The one-dimensional soft-Coulomb model of [He–H–H–H–H]²⁺

Four electrons on a continuous line repel by w(r) = 1/√(r² + 1), in atomic units. Fixed nuclei of charges 2, 1, 1, 1 and 1 at x = −5, −2.5, 0, 2.5 and 5 attract each with v(x) = −2/√((x + 5)² + 1) − 1/√((x + 2.5)² + 1) − 1/√(x² + 1) − 1/√((x − 2.5)² + 1) − 1/√((x − 5)² + 1). E is the lowest singlet. Nuclear repulsion is not included.

Bounds, including those on v, orbital energies and Onsager's cost, are rounded outwards (lower ones down, upper ones up). Gaps and the percentage recovered come from the printed numbers.

Cutting the line at ±13 with Neumann conditions can only lower E, and v ≥ −0.540 outside. With one, two, three or four electrons out there, their repulsion dropped and the rest bounded as below, the energy is at least −5.882 − 0.540 = −6.422, −4.321 − 2 × 0.540 = −5.401, −2.402 − 3 × 0.540 = −4.022 or −4 × 0.540 = −2.160. So a lower bound for |x| < 13 holds on the whole line, up to −6.422.

At the nuclei, v(−5) = −2 − 1/√7.25 − 1/√26 − 1/√57.25 − 1/√101 = −2.799, v(−2.5) = −2/√7.25 − 1 − 1/√7.25 − 1/√26 − 1/√57.25 = −2.442, v(0) = −2/√26 − 1/√7.25 − 1 − 1/√7.25 − 1/√26 = −2.331, v(2.5) = −2/√57.25 − 1/√26 − 1/√7.25 − 1 − 1/√7.25 = −2.203 and v(5) = −2/√101 − 1/√57.25 − 1/√26 − 1/√7.25 − 1 = −1.899. Inside the cuts, orbitals 1 to 5 have energies of at least −2.402, −2.149, −1.969, −1.765, −1.517. Dropping w gives E ≥ −2 × 2.402 − 2 × 2.149 = −9.102.

Onsager: w is positive definite, so the four electrons with countercharges 1.2, 0.7, 0.6, 0.7 and 0.4 at −5, −2.5, 0, 2.5 and 5 have energy ≥ 0, self-terms included. In place of their repulsion, v becomes −0.8/√((x + 5)² + 1) − 0.3/√((x + 2.5)² + 1) − 0.4/√(x² + 1) − 0.3/√((x − 2.5)² + 1) − 0.6/√((x − 5)² + 1), at a cost of ½(4 + 1.2² + 0.7² + 0.6² + 0.7² + 0.4²)w(0) + 1.96w(2.5) + 1.45w(5) + 1.12w(7.5) + 0.48w(10) ≤ 4.679. The new levels inside the cuts give E ≥ −2 × 0.869 − 2 × 0.782 − 4.679 = −7.981, recovering 55% of w's effect (about 2.03).

A preliminary trial state gives E ≤ −7.06. Bazley's inequality w ≥ P[P(w + c)⁻¹P]⁻¹P − c holds for any projection P and shift c > 0. If P keeps the orbital products with energy under the cutoff −7.06 + 6c, all others stay at or above −7.06, and a finite matrix gives the bound. Projected singly, the pairs in the orbitals (1,1,2,2), even or odd under exchange, would trade means for harmonic means:
pair | number | ⟨w⟩ | 1/⟨1/(w + 0.02)⟩ − 0.02
(1,1) even | 1 | 0.665 | 0.563
(1,2) odd | 3 | 0.363 − 0.073 ≈ 0.290 | 0.246
(1,2) even | 1 | 0.363 + 0.073 ≈ 0.436 | 0.303
(2,2) even | 1 | 0.513 | 0.366
First order is about −9.102 + 0.665 + 3 × 0.290 + 0.436 + 0.513 ≈ −6.618. The cutoff −6.94 keeps 148 singlets and gives −7.083. The best trial state's main configurations in the first eight orbitals have these uncertified weights.
orbitals | energy | in that matrix's lowest state | in the best trial state
(1,1,2,3) | −2 × 2.402 − 2.149 − 1.969 = −8.922 | 0.3837 | 0.3815
(1,1,2,2) | −2 × 2.402 − 2 × 2.149 = −9.102 | 0.2463 | 0.2405
(1,1,2,4) | −2 × 2.402 − 2.149 − 1.765 = −8.718 | 0.1995 | 0.1975
(1,1,2,5) | −2 × 2.402 − 2.149 − 1.517 = −8.470 | 0.0538 | 0.0538
(1,1,3,3) | −2 × 2.402 − 2 × 1.969 = −8.742 | 0.0198 | 0.0212
(1,1,4,4) | −2 × 2.402 − 2 × 1.765 = −8.334 | 0.0136 | 0.0140
(1,1,3,5) | −2 × 2.402 − 1.969 − 1.517 = −8.290 | 0.0103 | 0.0108
all others | – | 0.0730 | 0.0807

Rayleigh–Ritz with walls at ±13 gives upper bounds, and gaps are relative to w's effect, 2.03.
c | cutoff | Neumann states | lower | upper | gap | time
0.02 | −6.94 | 148 | −7.083 | −7.069 | 0.69% | 0.23 s
0.15 | −6.16 | 416 | −7.0767 | −7.0717 | 0.25% | 0.51 s
0.3 | −5.26 | 1093 | −7.0745 | −7.0724 | 0.10% | 1.9 s
So −7.0745 ≤ E ≤ −7.0724. The trial state has ⟨Σw⟩ ≈ 1.74 and largest natural occupations 1.951, 1.725, 0.263, 0.044, with 1.4553, 0.6479, 0.7192, 0.7494 and 0.4282 electrons nearest to x = −5, −2.5, 0, 2.5 and 5.

Moving the five nuclei gives:
spacings | nuclear repulsion | that plus E
1.5, 1.5, 1.5, 1.5 | 5w(1.5) + 4w(3) + 3w(4.5) + 2w(6) = 5.0180 | [−3.7623, −3.7592]
2, 2, 2, 2 | 5w(2) + 4w(4) + 3w(6) + 2w(8) = 3.9475 | [−3.8545, −3.8504]
2.5, 2.5, 2.5, 2.5 | 5w(2.5) + 4w(5) + 3w(7.5) + 2w(10) = 3.23692 | [−3.8376, −3.8354]
3, 3, 3, 3 | 5w(3) + 4w(6) + 3w(9) + 2w(12) = 2.7361 | [−3.7906, −3.7855]
4, 4, 4, 4 | 5w(4) + 4w(8) + 3w(12) + 2w(16) = 2.0827 | [−3.6853, −3.6764]
So along this path the total has a local minimum between (1.5, 1.5, 1.5, 1.5) and (2.5, 2.5, 2.5, 2.5).